Temple's inequality by Wick ordering in two dimensions

(a) A particle in two dimensions has H = −∇² + V with V = 2x²y² + y⁴/10 + x² + 4y² (ħ²/2m = 1). E₀ is its lowest energy. Enclose E₀ from the mean and variance of H in a Gaussian.
(b) As in (a), with V = 2x²y² + y⁴/10 + 4x² + 4y².

Bounds are rounded outwards (lower ones down, upper ones up), and energy variances are rounded up. Gaps and percentages come from the rounded numbers as printed.

(a) The ground state is unchanged by every reversal of coordinates that keeps V; let E₁ be the next such level. With V₀ = x² + 4y²,
  V − V₀ = y⁴/10 + 2x²y²
V₀'s first such excited state is the one that grows as x² times its Gaussian, at 1 + 2 + 2 + 2 = 7, so E₁ ≥ 7 = ρ. If E₁ ≥ ρ, then (H − E₀)(H − ρ) ≥ 0, so a state of mean energy η < ρ and variance σ² gives Temple's bounds η − σ²/(ρ − η) ≤ E₀ ≤ η.

If a Gaussian φ² gives x the variance α, the Wick powers :x²: = x² − α, :x³: = x³ − 3αx and :x⁴: = x⁴ − 6αx² + 3α² are orthogonal, with ⟨(:xⁿ:)²⟩ = n!αⁿ. Mixed powers are their products. In them, the constant term of Hφ/φ is η and the rest gives σ².

Take φ = e^(−x²/2 − y²), with variances (1/2, 1/4). Then
  Hφ/φ = 2x²y² + y⁴/10 + 3
    = 2:x²y²: + (1/10):y⁴: + (1/2):x²: + (23/20):y²: + 523/160
  σ² = 2²(1/16) + (1/10)²(3/32) + (1/2)²(1/2) + (23/20)²(1/8) ≤ 0.542
with 46% of that from :x²y²:. So η = 523/160 and E₀ ≥ 523/160 − 0.542/(7 − 523/160) > 3.123.

Take φ = e^(−5x²/8 − 9y²/8), with variances (2/5, 2/9). Then
  Hφ/φ = 2x²y² + y⁴/10 − 9x²/16 − 17y²/16 + 7/2
    = 2:x²y²: + (1/10):y⁴: − (17/144):x²: − (31/240):y²: + 349/108
  σ² = 2²(64/2025) + (1/10)²(128/2187) + (17/144)²(8/25) + (31/240)²(8/81) ≤ 0.134
with 94% of that from :x²y²:. So η = 349/108 and E₀ ≥ 349/108 − 0.134/(7 − 349/108) > 3.195.

So 3.195 ≤ E₀ ≤ 3.232, a gap of 1.1% of the zero-point energy. Numerically (uncertified) E₀ ≈ 3.2217. On the same scale the lower bounds 3.123 and 3.195 miss it by 3.1% and 0.83%, and the upper bounds 3.269 and 3.232 by 1.5% and 0.32%.

(b) With V₀ = 4x² + 4y²,
  V − V₀ = y⁴/10 + 2x²y²
V₀'s first such excited state is the one that grows as x² times its Gaussian, at 2 + 2 + 4 + 4 = 12, so E₁ ≥ 12 = ρ.

Take φ = e^(−x² − y²), with variances (1/4, 1/4). Then
  Hφ/φ = 2x²y² + y⁴/10 + 4
    = 2:x²y²: + (1/10):y⁴: + (1/2):x²: + (13/20):y²: + 663/160
  σ² = 2²(1/64) + (1/10)²(3/32) + (1/2)²(1/8) + (13/20)²(1/8) ≤ 0.148
with 42% of that from :x²y²:. So η = 663/160 and E₀ ≥ 663/160 − 0.148/(12 − 663/160) > 4.1249.

Take φ = e^(−13x²/12 − 13y²/12), with variances (3/13, 3/13). Then
  Hφ/φ = 2x²y² + y⁴/10 − 25x²/36 − 25y²/36 + 13/3
    = 2:x²y²: + (1/10):y⁴: − (109/468):x²: − (17/180):y²: + 10483/2535
  σ² = 2²(324/28561) + (1/10)²(1944/28561) + (109/468)²(18/169) + (17/180)²(18/169) ≤ 0.0528
with 86% of that from :x²y²:. So η = 10483/2535 and E₀ ≥ 10483/2535 − 0.0528/(12 − 10483/2535) > 4.1285.

So 4.1285 ≤ E₀ ≤ 4.1354, a gap of 0.17% of the zero-point energy. Numerically (uncertified) E₀ ≈ 4.13190. On the same scale the lower bounds 4.1249 and 4.1285 miss it by 0.17% and 0.082%, and the upper bounds 4.1438 and 4.1354 by 0.29% and 0.085%.